LiHe₃⁸⁺ as a zigzag: a lower bound from the local energy of a combination of Slater functions

An electron moves around these fixed nuclei, with positions (x, y, z) in bohr:
  1: charge 3 at (0.627, 0.216, 0)
  2: charge 2 at (0.027, −0.328, 0)
  3: charge 2 at (−0.773, 0.072, 0)
  4: charge 2 at (−1.373, −0.472, 0)
E is the ground-state energy. In atomic units, without the constant repulsion between the nuclei, H = −∇²/2 + V, where V is the sum over the nuclei of −(charge)/(distance from the nucleus). Write Δ for ∇².
A variational calculation with many Gaussians gives E ≈ −10.08 (computed). The task is to prove a lower bound without a basis set.

Terms that are alike share a coefficient, and are written as sums:
  Σ is over all the nuclei
  Σ_B is over nucleus 2
  Σ_K is over the pair (1, 2), 0.81 apart
  Σ_L is over the pair (3, 4), 0.81 apart
  Σ_M is over the pair (2, 3), 0.89 apart
Inside a sum, a is the electron's distance from the first nucleus and b from the second. So |∇a| = 1 and Δa = 2/a, and c = ∇a·∇b is the cosine of the angle between the directions to the two nuclei. Also r² = x² + y² + z².

For a positive function P, which may have cusps but no kink across a surface, the local energy of φ = P is
  W = Hφ/φ = V − ΔP/(2P).
For any state ψ, integration by parts gives ⟨ψ|H − W|ψ⟩ = ∫|∇ψ − ψ∇φ/φ|²/2 ≥ 0, so E ≥ inf W (Barta's inequality). If P is a linear combination of fixed functions, W ≥ a given bound is one linear constraint on the coefficients for each point, so the best bound comes from linear programs, and needs no integrals. Only a few constraints are active. Adding a multiple of f to P changes W at the rate ((V − W)f − Δf/2)/P. The sum of these rates, weighted by the active constraints' Lagrange multipliers, is the rate at which the best bound starts to change, so it gives the coefficient's sign. The exception is an f that outgrows P far away, as a negative coefficient would then make P negative. Limits are for ε → 0⁺. Where W diverges, the constraint is that its leading coefficient is not negative, and the rates are those of that coefficient. The rates use the printed coefficients. Multipliers and optimized values are only computed. The multipliers add up to 1, apart from those where W diverges, and negligible ones are left out. “Proved” means that P > 0 and W ≥ the bound were verified for all configurations by interval arithmetic on boxes, with 1/r as a coordinate far away, and with each pole bounded through its coefficient. Proved bounds are rounded down, and the gaps and their percentages come from the bounds and E as printed.

Far away, W tends to −k²/2 if P falls off as exp(−kr), so the bound can only approach E if k ≤ √(−2E) ≈ 4.49. Start with equal orbitals on all the nuclei, P = Σ(exp(−4.1a)). At a nucleus, W has a pole with coefficient 4.1/P minus the charge. For one nucleus of each kind:
  nucleus 1: P ≈ 1.039, coefficient 0.946
  nucleus 2: P ≈ 1.065, coefficient 1.850
  nucleus 3: P ≈ 1.065, coefficient 1.850
  nucleus 4: P ≈ 1.039, coefficient 1.946
No pole is negative, and E ≥ −14 is proved, which leaves a gap of 3.9 to the computed E. W is lowest at (0.18, 0.12, 0), 0.46 from nucleus 1, which is constraint (1).

Each new term comes from a scan of simple ones, with exponents and constants sized from the variational calculation. Every candidate in turn is added, with all the coefficients roughly optimized, and is set aside if that fails or makes them very large. One of the rest is picked by how close its bound comes to the computed E, with a penalty for a long formula. The other candidates shown are sampled afterwards, favouring those that gain, but leaving out any that beat it or nearly tie. Pairs of the candidates shown are tried too, though some may be skipped. A pair is kept only if it looks clearly better than those tried that include the term picked and have no tiny coefficient. The search also tries dropping a term that it added earlier. These tries are reported only when they are adopted.

Round 1. About 140 candidates are tried for a term βf, including these:
  f = exp(−4.1√(0.5 + r²)), Δf = (16.81r²/(0.5 + r²) + 4.1r²/((0.5 + r²)√(0.5 + r²)) − 12.3/√(0.5 + r²)) exp(−4.1√(0.5 + r²)).
  f = Σ_B(a² exp(−6a)), Δf = Σ_B((6 − 36a + 36a²) exp(−6a)).
  f = Σ_L((a² − b²) exp(−6a)), Δf = Σ_L((−36a + 12b²/a + 36a² − 36b² + 24bc) exp(−6a)).
  f = Σ_L((a² − b²) exp(−15a)), Δf = Σ_L((−90a + 30b²/a + 225a² − 225b² + 60bc) exp(−15a)).
With all the coefficients optimized again:
  f | rate at (1) | best β | bound
  exp(−4.1√(0.5 + r²)) | 1.1 | 5.2 | −12.9
  Σ_B(a² exp(−6a)) | 0.27 | 12 | −12.8
  Σ_L((a² − b²) exp(−6a)) | 0.15 | 0.65 | −13.9
  Σ_L((a² − b²) exp(−15a)) | 0.00031 | no gain (meaning under about 1% of what is left to gain)
Keep Σ_B(a² exp(−6a)), so that P = Σ(exp(−4.1a)) + β Σ_B(a² exp(−6a)).
With β = 10, E ≥ −12.9 is proved, which leaves a gap of 2.8.
One more step was tried here, but is left out, as it gained little or was not proved.

Round 2. So far k = 4.1. Try other values in P = Σ(exp(−ka)) + β Σ_B(a² exp(−6a)), optimizing the coefficients for each:
  k = 3.2: −13.52
  k = 3.5: −12.78
  k = 3.9: −12.77
  k = 4.1: −12.81
  k = 4.2: −12.99
  k = 4.4: −13.37
Keep k = 3.9, so that P = Σ(exp(−3.9a)) + β Σ_B(a² exp(−6a)).
With β = 10, E ≥ −12.8 is proved, which leaves a gap of 2.7.

Round 3. About 130 candidates are tried for a term γf, including these:
  f = Σ_K(a exp(−3.9b)), Δf = Σ_K((2/a − 7.8a/b + 15.21a − 7.8c) exp(−3.9b)). It outgrows P far away, so γ ≥ 0.
  f = y exp(−3.9√(0.5 + r²))/(0.5 + r²), Δf = (−19.5y/((0.5 + r²)√(0.5 + r²)) − 10y/(0.5 + r²)² + 15.21r²y/(0.5 + r²)² + 19.5r²y/((0.5 + r²)²√(0.5 + r²)) + 8r²y/(0.5 + r²)³) exp(−3.9√(0.5 + r²)).
  f = Σ_M(ab exp(−3a − 3b)), Δf = Σ_M((2a/b + 2b/a − 6a(2 + c) − 6b(2 + c) + 2c + 18ab(1 + c)) exp(−3a − 3b)).
  f = Σ_M((b² − a²) exp(−6b)), Δf = Σ_M((12a²/b − 36b − 36a² + 24ac + 36b²) exp(−6b)).
  f = Σ_L(ab exp(−3a − 3b)), Δf = Σ_L((2a/b + 2b/a − 6a(2 + c) − 6b(2 + c) + 2c + 18ab(1 + c)) exp(−3a − 3b)).
  f = Σ_K(exp(−3.12a − 0.78b)), Δf = Σ_K((−6.24/a − 1.56/b + 0.6084(17 + 8c)) exp(−3.12a − 0.78b)).
  f = Σ_M(exp(−1.95a − 1.95b)), Δf = Σ_M((−3.9/a − 3.9/b + 7.605(1 + c)) exp(−1.95a − 1.95b)).
With all the coefficients optimized again:
  f | best γ | bound
  Σ_K(a exp(−3.9b)) | no gain
  y exp(−3.9√(0.5 + r²))/(0.5 + r²) | 2.9 | −12.66
  Σ_M(ab exp(−3a − 3b)) | −2.2 | −12.72
  Σ_M((b² − a²) exp(−6b)) | no gain
  Σ_L(ab exp(−3a − 3b)) | no gain
  Σ_K(exp(−3.12a − 0.78b)) | 0.16 | −12.45
  Σ_M(exp(−1.95a − 1.95b)) | −0.32 | −12.66
Keep Σ_K(exp(−3.12a − 0.78b)), so that P = Σ(exp(−3.9a)) + β Σ_B(a² exp(−6a)) + γ Σ_K(exp(−3.12a − 0.78b)).
With γ = 0.2 and β = 8, E ≥ −12.5 is proved, which leaves a gap of 2.4.
At the optimum, the active constraints are:
  (1) (−0.8, −0.42, 0), 0.49 from nucleus 3: multiplier 0.98
  (2) (0.34, 0.1, 0), 0.31 from nucleus 1: multiplier 0.02

Round 4. About 130 candidates are tried for a term δf, including these:
  f = x exp(−3.9√(0.2 + r²))/(0.2 + r²), Δf = (−19.5x/((0.2 + r²)√(0.2 + r²)) − 10x/(0.2 + r²)² + 15.21r²x/(0.2 + r²)² + 19.5r²x/((0.2 + r²)²√(0.2 + r²)) + 8r²x/(0.2 + r²)³) exp(−3.9√(0.2 + r²)).
  f = Σ_M(exp(−0.78a − 3.12b)), Δf = Σ_M((−1.56/a − 6.24/b + 0.6084(17 + 8c)) exp(−0.78a − 3.12b)).
  f = Σ_M((a + b) exp(−1.95a − 1.95b)), Δf = Σ_M((2/a − 3.9(a + b)/a + 2/b − 3.9(a + b)/b − 7.8(1 + c) + 7.605(1 + c)(a + b)) exp(−1.95a − 1.95b)). It outgrows P far away, so δ ≥ 0.
  f = Σ_M(ab exp(−3a − 3b)).
  f = x exp(−3.9√(0.5 + r²))/(0.5 + r²), Δf = (−19.5x/((0.5 + r²)√(0.5 + r²)) − 10x/(0.5 + r²)² + 15.21r²x/(0.5 + r²)² + 19.5r²x/((0.5 + r²)²√(0.5 + r²)) + 8r²x/(0.5 + r²)³) exp(−3.9√(0.5 + r²)).
With all the coefficients optimized again:
  f | rates at (1), (2) | weighted sum | best δ | bound
  x exp(−3.9√(0.2 + r²))/(0.2 + r²) | 0.086, 2.7 | 0.14 | no gain
  Σ_M(exp(−0.78a − 3.12b)) | 0.78, −0.22 | 0.76 | 1.9 | −11.95
  Σ_M((a + b) exp(−1.95a − 1.95b)) | 1.0, −0.29 | 0.97 | 4.3 | −11.47
  Σ_M(ab exp(−3a − 3b)) | 0.12, −0.015 | 0.12 | 14 | −11.56
  x exp(−3.9√(0.5 + r²))/(0.5 + r²) | −0.021, 0.47 | −0.011 | no gain
Keep Σ_M((a + b) exp(−1.95a − 1.95b)), so that P = Σ(exp(−3.9a)) + β Σ_B(a² exp(−6a)) + γ Σ_K(exp(−3.12a − 0.78b)) + δ Σ_M((a + b) exp(−1.95a − 1.95b)).
With δ = 4, γ = 2.4 and β = 0.7, E ≥ −11.48 is proved, which leaves a gap of 1.4.
The search went further, but those steps are left out, as each gained little or was not proved.

In all, P = Σ(exp(−3.9a)) + 0.7 Σ_B(a² exp(−6a)) + 2.4 Σ_K(exp(−3.12a − 0.78b)) + 4 Σ_M((a + b) exp(−1.95a − 1.95b))
gives E ≥ −11.48. The gap is 14% of the binding energy, −E.